Contact forces on a line: energy bounds for ABCD with masses 3 : 6 : 1 : 1

Particles on a continuous line, at zero total momentum, have H = Σpᵢ²/2mᵢ − Σgᵢⱼ δ(xᵢ − xⱼ), with ħ = 1, masses m_A = 3, m_B = 6, m_C = 1 and m_D = 1, and couplings g_AB = 4, g_AC = 1, g_AD = 2, g_BC = 0, g_BD = 2 and g_CD = −1. Bound the bottom E of the spectrum of ABCD, and test its stability.

Bounds given as decimals are rounded outwards (lower ones down, upper ones up), and decimal values of ε down. Percentages come from the printed numbers.

Pairs. If the kinetic energy is shared out as Σaᵢⱼpᵢⱼ², with pᵢⱼ conjugate to xᵢ − xⱼ, each attractive pair contributes at least −g²/4a. With μ the reduced mass, the naive a = 1/(6μ) drops the pairs' overall motion, and Hall and Post's a = (mᵢ + mⱼ)/(2μΣm) does not. Their optimized version also mixes spectators' momenta into each pᵢⱼ (particles are numbered alphabetically). Percentages are gaps to the best upper bound, relative to its size.
The attractive pairs AB, AC, AD and BD get a = (1/12, 2/9, 2/9, 7/36) and E ≥ −48 − 9/8 − 9/2 − 36/7 = −3291/56 (167%), or a = (9/44, 8/33, 8/33, 49/132) and E ≥ −176/9 − 33/32 − 33/8 − 132/49 ≥ −27.41 (25%). With p₁₂ = (p₁ − p₂)/2 − (7/48)p₃ − (1/8)p₄, p₁₃ = (p₁ − p₃)/2 + (969/1969)p₂ + (1923/3938)p₄, p₁₄ = (p₁ − p₄)/2 + (2/5)p₂ + (26/75)p₃ and p₂₄ = (p₂ − p₄)/2 + (7/16)p₁ + (37/96)p₃, the shares can be a = (0.2457, 0.5422, 0.3064, 0.3005), rounded down, and E ≥ −23.34 (6.2%).

Orderings. Cut space into the orderings of the particles, and split each contact's g into shares y and y′ for the two orderings that meet there. In one ordering, give the particles numbers u that step up by y from left to right. Completing the squares |∂ᵢΨ + 2mᵢuᵢΨ|², with Σmu shifted to 0, absorbs those shares and leaves the energy ε = −2[Σmu² − (Σmu)²/Σm], so E ≥ min ε. One choice is y = g/2. Another is Barta's, 2mᵢuᵢ = −∂ᵢ ln ψ for ψ = exp(−Σκᵢⱼ|xᵢ − xⱼ|) with κ = μg, and then ε is ψ's local energy. Mirror images are counted together.
Here κ = 8 (AB), 3/4 (AC), 3/2 (AD), 0 (BC), 12/7 (BD) and −1/2 (CD).
ordering | ε for y = g/2 | 2mu from ψ | its ε
ABCD | −185/11 | −41/4, 44/7, 5/4, 19/7 | −1415/56
ABDC | −251/11 | −41/4, 44/7, 26/7, 1/4 | −1553/56
ACBD | −38/11 | −41/4, 5/4, 44/7, 19/7 | −1415/56
ACDB | −53/11 | −41/4, 5/4, −5/7, 68/7 | −1479/56
ADBC | −188/11 | −41/4, 2/7, 68/7, 1/4 | −1425/56
ADCB | −20/11 | −41/4, 2/7, 1/4, 68/7 | −1425/56
BACD | −269/11 | −68/7, 23/4, 5/4, 19/7 | −999/56
BADC | −335/11 | −68/7, 23/4, 26/7, 1/4 | −1137/56
BCAD | −48/11 | −68/7, −1/4, 29/4, 19/7 | −1139/56
BDAC | −243/11 | −68/7, 5/7, 35/4, 1/4 | −1171/56
CABD | −311/11 | −1/4, −35/4, 44/7, 19/7 | −1107/56
CBAD | −300/11 | −1/4, −68/7, 29/4, 19/7 | −1139/56
Halving is limited by BADC, where u = (0, 2, 3, 5/2) and E ≥ −2[109/4 − (23/2)²/11] = −335/11 (39%). Barta's choice is limited by ABDC, and gives E ≥ −1553/56 (26%).

Best shares. Maximizing min ε, with y + y′ ≥ g at each contact, is a convex problem, whose solution is rounded here. The last column compares its multipliers with the orderings' probabilities in the best one-term trial state, each rounded so that they add up to 1.
ordering | y | ε | probability
ABCD | 2.024, 0.36, 0.497 | −22.03 | 0.012 / <0.001
ABDC | 2.028, 1.082, −1.497 | −22.03 | 0.212 / 0.219
ACBD | 2.366, −0.36, 0.921 | −22.03 | 0.007 / <0.001
ACDB | 2.392, −1.22, 1.079 | −22.02 | 0.002 / <0.001
ADBC | 1.425, 0.918, −0.673 | −22.02 | 0.073 / 0.073
ADCB | 1.452, 0.22, 0.673 | −22.05 | 0.002 / <0.001
BACD | 1.976, −0.267, 0.614 | −22.03 | 0.011 / <0.001
BADC | 1.972, 0.579, −1.614 | −22.03 | 0.190 / 0.208
BCAD | 0.714, 1.267, 0.548 | −22.02 | 0.005 / <0.001
BDAC | 0.922, 1.421, −1.392 | −22.04 | 0.071 / 0.073
CABD | −1.366, 2.027, 1.078 | −22.02 | 0.217 / 0.219
CBAD | −0.714, 1.973, 0.575 | −22.04 | 0.198 / 0.208
So E ≥ −22.05, and with six decimals in y, E ≥ −22.027 (0.19%, 0.1 s).

Upper bounds. The state exp(−Σ c × gap between neighbours) is continuous if each rate c depends only on the two groups that the gap separates, and an ordering then has weight Π1/c, as does its mirror image.
Barta's ψ has c = 41/4 (A|BCD), 68/7 (B|ACD), 1/4 (C|ABD), 19/7 (D|ABC), 111/28 (AB|CD), 9 (AC|BD) and 279/28 (AD|BC), and the weighted mean of its ε gives E ≤ −21.78. Rates (9.4, 9.9, 0.0046, 3.3, 3.3, 9.4, 9.9) give −21.976, and a sum of six such terms gives −21.986 (3.1 s).

Result. The same method bounds the fragments, whose energies are the break-up thresholds. For the whole cluster, −22.027 ≤ E ≤ −21.986. The thresholds obey E(ABD) ≥ −21.999, E(ABC) ≥ −16.448, E(CD) + E(AB) ≥ −16.000 and E(BD) + E(AC) ≥ −2.090, and the rest are no lower than the last, so stability is not proved.